3-state Potts model on the layered tetragonal lattice, with J₁, J₂, J₃, J₄ and J₅

The infinite layered tetragonal lattice consists of the integer points (x, y, z), with metric R² = 2x² + 2y² + 3z². Each site has one of 3 colours s, and H = Σ J δ(sᵢ, sⱼ), counting each pair once, with couplings labelled by symmetry class.

class | R² | example | pairs per site
1 | 2 | (0,0,0) to (1,0,0) | 2
2 | 3 | (0,0,0) to (0,0,1) | 1
3 | 4 | (0,0,0) to (1,1,0) | 2
4 | 5 | (0,0,0) to (1,0,1) | 4
5 | 7 | (0,0,0) to (1,1,1) | 4

Bound the ground-state energy per site, E₀, for (J₁, J₂, J₃, J₄, J₅) = (3, 2, 2, 2, 1), (4, 3, 2, 3, 2), (6, 3, 1, 2, 2) and (6, −3, −3, 4, 1).

With spatial averages P = ⟨δ(sᵢ, sⱼ)⟩, the energy per site is E = 2J₁P₁ + J₂P₂ + 2J₃P₃ + 4J₄P₄ + 4J₅P₅. An inequality that holds in every state of a small cluster can be averaged over all the cluster's symmetry images. That makes it a linear constraint on these moments in any configuration, periodic or not. Below, a, b, c, … are the values on a cluster's sites, in order, and brackets give the classes of their pairs. Each step adds a constraint that the last optimum violates, and minimizes E again. The steps were picked from a wider search, with the final certificate known.

For (3, 2, 2, 2, 1), E = 6P₁ + 2P₂ + 4P₃ + 8P₄ + 4P₅. Term by term, E ≥ 0 at the moments (P₁, P₂, P₃, P₄, P₅) = (0, 0, 0, 0, 0).
On the tetrahedron a (0,0,0), b (1,1,0), c (1,0,1), d (0,1,1) [ab, cd in class 3; ac, ad, bc, bd in 4], unit weights give ⟨Σ N²⟩ = 4 + 4P₃ + 8P₄ ≥ 4+1+1, or L₁ = −1 + 2P₃ + 4P₄ ≥ 0. Here N is the total weight of the sites of one colour, and 3 integers with a given sum have the least Σ N² when as equal as possible. It was −1 at the last optimum; now linear programming gives E ≥ 2 at (0, 0, 0, 1/4, 0).
On the rectangle a (0,0,0), b (0,1,0), c (1,0,1), d (1,1,1) [ab, cd in 1; ac, bd in 4; ad, bc in 5], unit weights give ⟨Σ N²⟩ = 4 + 4P₁ + 4P₄ + 4P₅ ≥ 4+1+1, or L₂ = −1 + 2P₁ + 2P₄ + 2P₅ ≥ 0. It was −1/2; now E ≥ 3 at (0, 0, 0, 1/4, 1/4).
On the rectangle a (0,0,0), b (1,0,0), c (0,0,1), d (1,0,1) [ab, cd in 1; ac, bd in 2; ad, bc in 4], unit weights give ⟨Σ N²⟩ = 4 + 4P₁ + 4P₂ + 4P₄ ≥ 4+1+1, or L₃ = −1 + 2P₁ + 2P₂ + 2P₄ ≥ 0. It was −1/2; now E ≥ 7/2 at (0, 1/4, 0, 1/4, 1/4).
On the square a (0,0,0), b (1,0,0), c (0,1,0), d (1,1,0) [ab, ac, bd, cd in 1; ad, bc in 3], unit weights give ⟨Σ N²⟩ = 4 + 8P₁ + 4P₃ ≥ 4+1+1, or L₄ = −1 + 4P₁ + 2P₃ ≥ 0. It was −1, but (1/4, 0, 0, 1/4, 0) still reaches 7/2.
On the rectangle a (0,0,0), b (1,1,0), c (0,0,1), d (1,1,1) [ac, bd in 2; ab, cd in 3; ad, bc in 5], unit weights give ⟨Σ N²⟩ = 4 + 4P₂ + 4P₃ + 4P₅ ≥ 4+1+1, or L₅ = −1 + 2P₂ + 2P₃ + 2P₅ ≥ 0. It was −1; now E ≥ 4 at (1/6, 1/6, 1/6, 1/6, 1/6).
On a (0,0,0), b (0,1,0), c (1,1,0), d (0,0,1), e (1,0,1) [ab, bc, de in 1; ad in 2; ac in 3; ae, bd, ce in 4; be, cd in 5], unit weights give ⟨Σ N²⟩ = 5 + 6P₁ + 2P₂ + 2P₃ + 6P₄ + 4P₅ ≥ 4+4+1, or L₆ = −2 + 3P₁ + P₂ + P₃ + 3P₄ + 2P₅ ≥ 0. It was −1/3; now E ≥ 9/2 at (1/4, 1/2, 0, 1/4, 0).
On a (0,0,0), b (1,0,0), c (0,1,0), d (1,1,0), e (0,0,1), f (1,0,1), g (0,1,1) [ab, ac, bd, cd, ef, eg in 1; ae, bf, cg in 2; ad, bc, fg in 3; af, ag, be, ce, df, dg in 4; bg, cf, de in 5], unit weights give ⟨Σ N²⟩ = 7 + 12P₁ + 6P₂ + 6P₃ + 12P₄ + 6P₅ ≥ 9+4+4, or L₇ = −5 + 6P₁ + 3P₂ + 3P₃ + 6P₄ + 3P₅ ≥ 0. It was −1/2; now E ≥ 29/6 at (1/4, 2/3, 0, 1/4, 0).
On a (0,0,0), b (1,0,0), c (0,1,0), d (1,1,0), e (0,0,1), f (1,0,1), g (0,1,1), k (1,1,1) [ab, ac, bd, cd, ef, eg, fk, gk in 1; ae, bf, cg, dk in 2; ad, bc, ek, fg in 3; af, ag, be, bk, ce, ck, df, dg in 4; ak, bg, cf, de in 5], unit weights give ⟨Σ N²⟩ = 8 + 16P₁ + 8P₂ + 8P₃ + 16P₄ + 8P₅ ≥ 9+9+4, or L₈ = −7 + 8P₁ + 4P₂ + 4P₃ + 8P₄ + 4P₅ ≥ 0. It was −1/3; now E ≥ 5 at (1/4, 3/4, 0, 1/4, 0).
The certificate is E − 5 = (3/4)L₁ + (1/2)L₂ + (1/4)L₄ + (1/2)L₈ + P₅, in which no term is negative. From above, a search of periodic cells suggests colour 1 at (0,0,0), (0,0,1); colour 2 at (0,1,0), (1,1,0), (0,1,1); otherwise colour 3, with periods (2,0,0), (0,2,0), (0,0,2) (8-site cell). Per cell 4 of 16, 6 of 8, 0 of 16, 8 of 32 and 0 of 32 pairs are alike, which matches the optimum, so E₀ = 5.
Relative to the ordering energy (a uniformly random configuration’s energy minus this one’s), 8 − 5 = 3, the gap went 167%, 100%, 67%, 50%, 50%, 33%, 17%, 5.6%, 0, and dropping one constraint reopens it to 17% (L₁), 8.3% (L₂) or 5.6% (L₈). Dropping just L₄ costs nothing. For general couplings the multipliers are (2J₃ + 2J₄ − J₁ − J₂)/4 on L₁, (J₁ − J₂ − 2J₃ + 2J₄)/2 on L₂, (J₁ − J₂ + 2J₃ − 2J₄)/4 on L₄, J₂/4 on L₈ and 2J₃ + 4J₅ − J₁ − 2J₄ on P₅. Varying J₂ alone, the proof holds for 0 ≤ J₂ ≤ 3. Below 0 the structure is beaten by colour 1 at (0,0,0); colour 2 at (1,0,0); otherwise colour 3, with periods (0,0,1), (2,0,0), (0,2,0) (4-site cell), with moments (1/4, 1, 0, 1/4, 0). Above 3 it is beaten by colour 1 at (0,0,0), (0,0,1); colour 2 at (1,0,0), (0,1,0), (1,1,0); otherwise colour 3, with periods (2,0,0), (0,2,0), (0,0,2) (8-site cell), with moments (1/2, 1/4, 1/2, 0, 0).

For (4, 3, 2, 3, 2), E = 8P₁ + 3P₂ + 4P₃ + 12P₄ + 8P₅. With L₁ to L₈, E ≥ 27/4 at (1/2, 1/4, 1/2, 0, 0).
The certificate is E − 27/4 = (1/2)L₁ + L₂ + (3/4)L₈ + 2P₄ + 3P₅. Take colour 1 at (0,0,0), (0,0,1); colour 2 at (1,0,0), (0,1,0), (1,1,0); otherwise colour 3, with periods (2,0,0), (0,2,0), (0,0,2) (8-site cell). Per cell 8 of 16, 2 of 8, 8 of 16, 0 of 32 and 0 of 32 pairs are alike, which matches the optimum, so E₀ = 27/4.
Relative to the ordering energy, 35/3 − 27/4 = 59/12, dropping one constraint reopens the gap to 10% (L₁), 10% (L₂) or 5.1% (L₈). As P₂ = 1/4 − (1/2)L₁ − L₂ + (1/4)L₈ + 2P₄ + P₅, any configuration within ε of E₀ has 1/4 − ε ≤ P₂ ≤ 1/4 + ε.

For (6, 3, 1, 2, 2), E = 12P₁ + 3P₂ + 2P₃ + 8P₄ + 8P₅. With L₁ to L₈, E ≥ 11/2 at (0, 0, 3/4, 1/2, 0).
On a (0,0,0), b (1,0,0), c (0,1,0), d (0,0,1), e (1,0,1), with [ab] for δ(a, b), add these lines, whose means follow the arrows:
  2([ab] + [ac] + [de]) → 6P₁
  2([ad] + [be]) → 4P₂
  [bc] → P₃
  2[ae] + [bd] + [cd] → 4P₄
  2[ce] → 2P₅
Over 3⁵ states the least sum is 3, so L₉ = −3 + 6P₁ + 4P₂ + P₃ + 4P₄ + 2P₅ ≥ 0. It was −1/4; now E ≥ 67/12 at (0, 1/12, 2/3, 1/2, 0).
On the octahedron a (0,0,0), b (0,1,0), c (1,1,0), d (0,0,1), e (1,0,1), f (1,1,1), add:
  2([ab] + [bc] + [de] + [ef]) → 8P₁
  2([ad] + [cf]) → 4P₂
  [ac] + [df] → 2P₃
  [ae] + [bd] + [bf] + [ce] → 4P₄
  2([af] + [be] + [cd]) → 6P₅
Over 3⁶ states the least sum is 4, so L₁₀ = −2 + 4P₁ + 2P₂ + P₃ + 2P₄ + 3P₅ ≥ 0. It was −1/6; now E ≥ 23/4 at (0, 3/28, 5/7, 3/7, 1/14).
The certificate is E − 23/4 = 2L₂ + (1/4)L₈ + L₁₀ + 2P₁. Take colour 1 at (0,0,0), (0,0,1); colour 2 at (1,0,0), (0,1,0), (1,1,1); otherwise colour 3, with periods (2,0,0), (0,2,0), (0,0,2) (8-site cell). Per cell 0 of 16, 2 of 8, 8 of 16, 16 of 32 and 0 of 32 pairs are alike, and the moments are (0, 1/4, 1/2, 1/2, 0), so E₀ = 23/4.
Relative to the ordering energy, 11 − 23/4 = 21/4, the gap went 4.8%, 3.2%, 0, and dropping one constraint reopens it to 19% (L₂), 1.6% (L₈) or 3.2% (L₁₀). The simpler choice of colour 1 at (0,0,0); colour 2 at (0,1,1); otherwise colour 3, with periods (1,1,0), (1,−1,0), (0,0,2) (4-site cell) has moments (0, 0, 1, 1/2, 0), so the certificate's nonzero term is L₈ = 1, and it lies (1/4)·1 = 1/4 above the lower bound.

For (6, −3, −3, 4, 1), E = 12P₁ − 3P₂ − 6P₃ + 16P₄ + 4P₅. With L₁ to L₁₀, E ≥ −7 at (0, 1, 1, 0, 1/2).
On (0,0,0), (1,1,0), (0,0,1) [ac in 2; ab in 3; bc in 5], weights −1, 1, 1 give ⟨Σ N²⟩ = 3 − 2P₂ − 2P₃ + 2P₅ ≥ 1, or L₁₁ = 1 − P₂ − P₃ + P₅ ≥ 0. It was −1/2; now E ≥ −11/2 at (0, 1/2, 1, 0, 1/2).
The certificate is E + 11/2 = (1/2)L₂ + 3L₁₁ + 11P₁ + 3(1 − P₃) + 15P₄. Take colour 1 at (0,0,0); colour 2 at (0,0,1); otherwise colour 3, with periods (1,1,0), (1,−1,0), (0,0,2) (4-site cell). Per cell 0 of 8, 2 of 4, 8 of 8, 0 of 16 and 8 of 16 pairs are alike, which matches the optimum, so E₀ = −11/2.
Relative to the ordering energy, 23/3 + 11/2 = 79/6, the gap went 11%, 0, and dropping one constraint reopens it to 11% (L₁₁). Dropping just L₂ costs nothing. For general couplings the multipliers are (J₂ + 4J₅)/2 on L₂, −J₂ on L₁₁, 2J₁ − J₂ − 4J₅ on P₁, J₂ − 2J₃ on (1 − P₃) and 4J₄ − J₂ − 4J₅ on P₄. Varying J₂ alone, the proof holds for −4 ≤ J₂ ≤ 0. Below −4 the structure is beaten by colour 1 where x + y ≡ 0 mod 2; otherwise colour 2 (2-site cell), with moments (0, 1, 1, 0, 1).

The searches whose results were kept took 0.2 s, with candidate clusters and inequalities already listed.